Two-electron density-matrix bounds for KS at 5.6 Å, (7e, 8o)

The bond is stretched from 2.82 to 5.6 Å. H is the Coulomb Hamiltonian of 7 electrons in the 8 natural orbitals of a ²B₁ CASSCF/def2-SVP solution, with 14 inner orbitals (8 a₁, 3 b₁, 3 b₂) kept full. This finite model is defined by its integrals in double precision, and its lower bounds say nothing about the continuum.

Orbitals (C2v labels; main atomic weights; outer means beyond the valence shells):
1 (a₁): σ on S; S 3s 87%, S 3p 11%
2 (b₂): S 3pπ
3 (a₁): σ on S; S 3p 80%, S 3s 13%
4 (b₁): S 3pπ
5 (a₁): outer S dσ
6 (b₂): outer S dπ
7 (a₁): outer S dδ
8 (b₁): outer S dπ

The determinant Φ with occupations |22210000⟩ and unpaired spins up lies at −996.4003 hartree. E is H's lowest doublet eigenvalue, in millihartree (mEh) from there, and −E will be called the correlation energy. How closely does each positivity condition bound E, and what does it forbid?

Energy bounds are rounded outwards (lower ones down, upper ones up). The gaps and percentages that follow come from the printed numbers, and are rounded down where marked ≥.

⟨H⟩ is linear in the one- and two-electron density matrices (the moments), so its minimum under conditions that every state obeys is a lower bound, here certified in interval arithmetic. The minimizing moments are called the optimum. With annihilators a, occupations n = a†a and their total N, ⟨B†B⟩ ≥ 0 for any linear combination B of monomials aa (D), a†a† (Q) or a†a (G). For aaa (T1) or a†aa (T2), the three-electron terms cancel in ⟨B†B + BB†⟩ ≥ 0. With S_z = S = 1/2, the sum rules are ⟨X(N↑ − 4)⟩ = ⟨X(N↓ − 3)⟩ = ⟨XS₊⟩ = 0 for X = 1 or a†a. They fix 6 ↑↑, 12 ↑↓ and 3 ↓↓ electron pairs, and 6, 20 and 10 hole pairs. The 876 distinct moments fill blocks of these sizes.
operators | A₁ | A₂ | B₁ | B₂
D, Q, ΔS_z = 0 | 24 | 8 | 16 | 16
D, Q, ΔS_z = ±1 | 8 | 4 | 8 | 8
G, ΔS_z = 0 | 48 | 16 | 32 | 32
G, ΔS_z = ±1 | 24 | 8 | 16 | 16
T1, ΔS_z = ±1/2 | 64 | 48 | 56 | 56
T1, ΔS_z = ±3/2 | 12 | 16 | 14 | 14
T2, ΔS_z = ±1/2 | 224 | 144 | 184 | 184
T2, ΔS_z = ±3/2 | 64 | 48 | 56 | 56

H couples Φ by V = 88 mEh to a function with occupations |12210010⟩ that lies Δ = 1396 above it, so those two alone reach about Δ/2 − √(V² + Δ²/4) = −5.5. Full CI (588 ²B₁ functions) gives a state Ψ with the leading weights |22210000⟩ 0.973, |12210010⟩ 0.0033, |21111100⟩ 0.0029, |22012000⟩ 0.0025, |12120001⟩ 0.0022, |21110110⟩ 0.0019 and occupations 1.989, 1.986, 1.979, 1.000, 0.013, 0.012, 0.012, 0.010. Another doublet lies only about 14 mEh higher, so an optimum may resemble a mixture of states more than Ψ. Ψ proves E ≤ −54.8173 and is numerically exact, so a lower bound's gap to that is its own slack. Among cheaper upper bounds, CISD (78 functions) gives −53.70, CISDT (248 functions) gives −54.35 and CISDTQ (460 functions) gives −54.8121, with excitations counted by orbital occupations.

In the ladder, Pauli caps each spin orbital at one electron. An eigenvalue is the least value of a condition's mean square over B with coefficients of norm 1, and the last column has those below −10⁻⁵ of the next two conditions, at each optimum.
conditions | E ≥ | gap | gap over −E | seconds | eigenvalues
D | −2349 | 2294.1827 | 4185% | 0.3 | Q −1.5, G −4.1
D+Pauli | −1479 | 1424.1827 | 2598% | 0.3 | Q −0.91, G −2.7
DQ | −298 | 243.1827 | 444% | 0.4 | G −0.41, T1 −0.12
DG | −77.0 | 22.1827 | 40% | 0.4 | Q −0.012, T1 −0.013
DQG | −71.62 | 16.8027 | 31% | 0.5 | T1 −0.0057, T2 −0.0088
DQG+T1 | −61.88 | 7.0627 | 13% | 1 | T2 −0.0027
DQG+T2 | −54.9822 | 0.1649 | 0.30% | 7.3 | –
DQG+T1+T2 | −54.9822 | 0.1649 | 0.30% | 7.8 | –

D alone lets orbital 1 [σ on S] hold 3.10 electrons, and Pauli closes 38% of the D gap.

The D+Pauli optimum violates Q, for example on orbitals 2, 4 [S 3pπ]. For B = a†₂↑a†₄↑, B†B = (1−n₂↑)(1−n₄↑) = 1 − n₂↑ − n₄↑ + n₂↑n₄↑ has the rounded mean 0.000 in Ψ, but −0.762 in that optimum. In all, Q closes 83% of the D+Pauli gap. Imposing this inequality alone gives E ≥ −1471, or 0.7% of the gain from Q. All of Q on these 2 orbitals gives E ≥ −1429, or 4.2% of that gain.

The DQ optimum violates G, for example on orbitals 5 [outer S dσ] and 8 [outer S dπ]. Take B₁ = a†₅↓a₈↓ and B₂ = a†₈↑a₅↑.
rounded mean of | Ψ | DQ
B₁†B₁ = (1−n₅↓)n₈↓ = n₈↓ − n₅↓n₈↓ | 0.003 | 0.003
B₂†B₂ = n₅↑(1−n₈↑) = n₅↑ − n₅↑n₈↑ | 0.006 | −0.005
B₁†B₂ = a†₈↓a₅↓a†₈↑a₅↑ = a†₈↑a†₈↓a₅↓a₅↑ | 0.002 | 0.037
The last column's −0.005 for B₂ is already impossible, and the cross term makes it worse. For B = B₁ − B₂, ⟨B†B⟩ = 0.003 − 0.005 − 2×0.037 = −0.076, against 0.005 in Ψ. In all, G closes 93% of the DQ gap. Imposing this 2×2 block alone gives E ≥ −294, or 1.8% of the gain from G. All of G on these 2 orbitals gives E ≥ −288, or 4.4% of that gain.

The DG optimum violates Q, for example on orbitals 2, 4 [S 3pπ]. Take B₁ = a†₂↑a†₂↓ and B₂ = a†₄↑a†₄↓.
rounded mean of | Ψ | DG
B₁†B₁ = (1−n₂↑)(1−n₂↓) = 1 − n₂↑ − n₂↓ + n₂↑n₂↓ | 0.0039 | 0.0040
B₂†B₂ = (1−n₄↑)(1−n₄↓) = 1 − n₄↑ − n₄↓ + n₄↑n₄↓ | 0.0035 | 0.0030
B₁†B₂ = a₂↓a₂↑a†₄↑a†₄↓ = a†₄↑a†₄↓a₂↓a₂↑ | 0.0000 | −0.0050
In the last column the cross term's size exceeds the Cauchy–Schwarz limit √(0.0040×0.0030) = 0.0035. For B = B₁ + B₂, ⟨B†B⟩ = 0.0040 + 0.0030 − 2×0.0050 = −0.0030, against 0.0074 in Ψ. In all, Q closes 24% of the DG gap. Imposing this 2×2 block alone gains next to nothing. All of Q on these 2 orbitals gains next to nothing.

The DQG optimum violates T1, for example on orbitals 2, 4 [S 3pπ] and 7 [outer S dδ]. For B = a₇↑a₄↑a₂↑ (braces are anticommutators), {B†, B} = n₂↑n₄↑n₇↑ + (1−n₂↑)(1−n₄↑)(1−n₇↑) = 1 − n₂↑ − n₄↑ − n₇↑ + n₂↑n₄↑ + n₂↑n₇↑ + n₄↑n₇↑ has the mean 0.002 in Ψ, but −0.002 in that optimum. In all, T1 closes 58% of the DQG gap. Imposing this inequality alone gives E ≥ −71.46, or 1.6% of the gain from T1. All of T1 on these 3 orbitals gives E ≥ −71.46, or 1.6% of that gain.

The DQG optimum violates T2, for example on orbitals 1 [σ on S], 4 [S 3pπ] and 7 [outer S dδ]. Take B₁ = a†₇↑a₄↓a₁↓ and B₂ = a†₁↑a₄↓a₁↓.
rounded mean of | Ψ | DQG
{B₁†, B₁} = n₁↓n₄↓(1−n₇↑) + (1−n₁↓)(1−n₄↓)n₇↑ = n₇↑ + n₁↓n₄↓ − n₁↓n₇↑ − n₄↓n₇↑ | 0.0015 | 0.2319
{B₂†, B₂} = (1−n₁↑)n₁↓n₄↓ + n₁↑(1−n₁↓)(1−n₄↓) | 0.0014 | −0.0008
{B₁†, B₂} = −[n₁↓n₄↓ − (1−n₁↓)(1−n₄↓)]a†₁↑a₇↑ = (1 − n₁↓ − n₄↓)a†₁↑a₇↑ | −0.0004 | −0.0215
The last column's −0.0008 for B₂ is already impossible, and the cross term makes it worse. For B = B₁ + 7B₂, ⟨B†B + BB†⟩ = 0.2319 − 49×0.0008 − 14×0.0215 = −0.1083, against 0.0645 in Ψ. In all, T2 closes 99.0% of the DQG gap. Imposing this 2×2 block alone gives E ≥ −71.54, or 0.5% of the gain from T2. All of T2 on these 3 orbitals gives E ≥ −71.40, or 1.3% of that gain.

The DQG+T1 optimum violates T2, for example on orbitals 1 [σ on S], 4 [S 3pπ] and 7 [outer S dδ]. Take B₁ = a†₁↑a₇↓a₄↓, B₂ = a†₇↑a₄↓a₁↓ and B₃ = a†₁↑a₄↓a₁↓.
rounded mean of | Ψ | DQG+T1
{B₁†, B₁} = (1−n₁↑)n₄↓n₇↓ + n₁↑(1−n₄↓)(1−n₇↓) = n₁↑ − n₁↑n₄↓ − n₁↑n₇↓ + n₄↓n₇↓ | 0.98731 | 0.86134
{B₂†, B₂} = n₁↓n₄↓(1−n₇↑) + (1−n₁↓)(1−n₄↓)n₇↑ | 0.00147 | 0.12589
{B₃†, B₃} = (1−n₁↑)n₁↓n₄↓ + n₁↑(1−n₁↓)(1−n₄↓) | 0.00136 | 0.00071
{B₁†, B₂} = [n₄↓ + (1−n₄↓)]a†₇↑a†₇↓a₁↓a₁↑ = a†₇↑a†₇↓a₁↓a₁↑ | −0.01787 | −0.02759
{B₁†, B₃} = −[(1−n₁↑)n₄↓ − n₁↑(1−n₄↓)]a†₇↓a₁↓ = (n₁↑ − n₄↓)a†₇↓a₁↓ | 0.02349 | 0.02162
{B₂†, B₃} = −[n₁↓n₄↓ − (1−n₁↓)(1−n₄↓)]a†₁↑a₇↑ = (1 − n₁↓ − n₄↓)a†₁↑a₇↑ | −0.00043 | −0.00890
For B = B₁ − 2B₂ − 28B₃, the last column gives ⟨B†B + BB†⟩ = 0.86134 + 4×0.12589 + 784×0.00071 + 4×0.02759 − 56×0.02162 − 112×0.00890 = −0.17562, against 0.76731 in Ψ. In all, T2 closes 98% of the DQG+T1 gap. Imposing this 3×3 block alone gains next to nothing. All of T2 on these 3 orbitals gains next to nothing.

The optima's moments, here and above, are uncertified. In this selection, n with no arrow counts both spins.
rounded mean of | Ψ | DQG+T1+T2 | DQG+T1 | DQG | DQ
n₁ | 1.989 | 1.989 | 1.986 | 1.980 | 1.902
n₂ | 1.986 | 1.985 | 1.864 | 1.771 | 1.588
n₃ | 1.979 | 1.979 | 1.968 | 1.954 | 1.724
n₄ | 1.000 | 1.001 | 1.127 | 1.230 | 1.501
n₅ | 0.013 | 0.013 | 0.016 | 0.018 | 0.076
n₆ | 0.012 | 0.012 | 0.013 | 0.016 | 0.074
n₇ | 0.012 | 0.012 | 0.014 | 0.015 | 0.061
n₈ | 0.010 | 0.010 | 0.012 | 0.015 | 0.073
a†₅↑a†₅↓a₃↓a₃↑ | −0.050 | −0.050 | −0.059 | −0.059 | −0.179
a†₇↑a†₇↓a₂↓a₂↑ | −0.040 | −0.040 | −0.040 | −0.034 | −0.090
a†₆↑a†₆↓a₂↓a₂↑ | −0.037 | −0.037 | −0.039 | −0.039 | −0.137

So −54.9822 ≤ E ≤ −54.8173. CISD provably holds at least 53.70/71.62 ≥ 74.9% of the correlation energy by DQG, and 53.70/54.9822 ≥ 97.6% by DQG+T1+T2.